Quantum Max Cut on a 4-regular graph with 10 vertices and 20 edges

On 10 qubits, hᵢⱼ = (1 − SWAPᵢⱼ)/2 projects on a singlet. Bound the top eigenvalue λ of Σ hᵢⱼ over the 20 edges 1–2, 1–5, 1–9, 1–10, 2–3, 2–4, 2–8, 3–4, 3–5, 3–6, 4–5, 4–7, 5–6, 6–7, 6–9, 7–8, 7–10, 8–9, 8–10, 9–10.

Bounds are rounded outwards (lower ones down, upper ones up). Percentages come from the printed bounds, and the share of λ that the matching achieves is rounded down.

Any state's score bounds λ from below. A maximum cut, {1,3,4,6,8,10} | {2,5,7,9}, misses 1–10, 3–4, 3–6, 8–10, and scores 16/2 as a product state. Singlets on the matching 1–5, 2–8, 3–6, 4–7, 9–10 leave 1/4 on the other edges, and score 5 + 15/4 = 8.75.

From above, a star of d edges has Σh ≤ (d+1)/2, so the positive parts of 2⟨h⟩ − 1 form a fractional matching. Its dual, yᵢ + yⱼ ≥ 1 with y = 1/2 on every vertex, gives λ ≤ (20 + 5)/2 = 12.5.

Squares of Hermitian operators are nonnegative, and expand by h² = h and {hᵢⱼ, hᵢₖ} = (hᵢⱼ + hᵢₖ − hⱼₖ)/2. Images are under the 4 symmetries generated by (1 2)(3 10)(4 9)(5 8)(6 7) and (1 7)(2 6)(4 5)(8 9).
  (6 − 2(h₁,₂ + h₁,₉) − 3(h₁,₅ + h₁,₁₀))² = 36 − 12(h₁,₂ + h₁,₉) − 16.5(h₁,₅ + h₁,₁₀) − 3(h₂,₅ + h₂,₁₀ + h₅,₉ + h₉,₁₀) − 2h₂,₉ − 4.5h₅,₁₀, weight 10, 4 images
  (7 − 3(h₁,₅ + h₃,₅) − 4h₄,₅ − 2h₅,₆)² = 49 − 19.5(h₁,₅ + h₃,₅) − 24h₄,₅ − 14h₅,₆ − 4.5h₁,₃ − 6(h₁,₄ + h₃,₄) − 3(h₁,₆ + h₃,₆) − 4h₄,₆, weight 4, 4 images
  (3 − 2(h₁,₉ + h₁,₁₀ + h₉,₁₀))² = 9 − 6(h₁,₉ + h₁,₁₀ + h₉,₁₀), weight 11, 4 images
  (3 − 2(h₃,₄ + h₃,₅ + h₄,₅))² = 9 − 6(h₃,₄ + h₃,₅ + h₄,₅), weight 8, 2 images
The weighted sum is ≥ 0, with constant 4×10×36 + 4×4×49 + 4×11×9 + 2×8×9 = 2764. Dropping non-edges, each coefficient of −h should reach 243:
  1–2, 6–7: 2×10×12 = 240, short by 3 each
  1–5, 2–8, 4–7, 6–9: 10×16.5 + 4×19.5 = 243
  1–9, 2–4, 5–6, 7–8: 10×12 + 4×14 + 11×6 = 242, short by 1 each
  1–10, 2–3, 3–6, 7–10: 10×16.5 + 4×3 + 11×6 = 243
  3–4, 3–5, 8–10, 9–10: 10×3 + 4×6 + 4×19.5 + 11×6 + 8×6 = 246
  4–5, 8–9: 2×4×24 + 8×6 = 240, short by 3 each
Since h ≤ 1, λ ≤ (2764 + 16)/243 < 11.4404.

Diagonalization certifies 10.49902 ≤ λ ≤ 10.49903. Measured from the lower end, the stars are 19% off and these squares 9.0%. At level k of a hierarchy, a semidefinite program finds the best sum of squares of degree-k polynomials in Paulis or swaps:
  Pauli level 1 (15 moments): λ ≤ 15.1015, 44% off
  swap level 1 (193 moments): λ ≤ 10.7408, 2.3% off
  Pauli level 2 (193 moments, 0.2 s): λ ≤ 10.5996, 0.96% off
  swap level 1 plus products of two edges (1007 moments, 2 s): λ ≤ 10.49903, <0.001% off

Uncertified ⟨h⟩ at swap level 1 (in brackets, the top eigenstate), for one edge of each symmetry class: 0.58 (0.61) on 1–2, 0.67 (0.65) on 1–5, 0.50 (0.50) on 1–9, 0.52 (0.49) on 1–10, 0.39 (0.38) on 3–4, 0.61 (0.61) on 4–5. The relaxation puts 12.016 on the 36 pairs within {1…9}, where a total spin ≥ 1/2 allows (9 − 1)(9 + 3)/8 = 12. That constraint with its symmetry images gives 10.7387, closing 1% of the gap.

Total spin 5 scores 0. For each lower total spin S, the top eigenvalue, and its bound from swap level 1 with ⟨hS²⟩ = S(S+1)⟨h⟩ imposed:
  S = 4, irrep [9,1], dimension 10 − 1 = 9: 3.5; bound 3.542
  S = 3, irrep [8,2], dimension 45 − 10 = 35: 6.460; bound 6.615
  S = 2, irrep [7,3], dimension 120 − 45 = 75: 8.605; bound 8.814
  S = 1, irrep [6,4], dimension 210 − 120 = 90: 10.034; bound 10.211
  S = 0, irrep [5,5], dimension 252 − 210 = 42: 10.499; bound 10.717
Only S = 0 has a bound reaching λ.

By the printed squares alone, the matching achieves 8.75/11.4404 ≥ 76.4% of λ.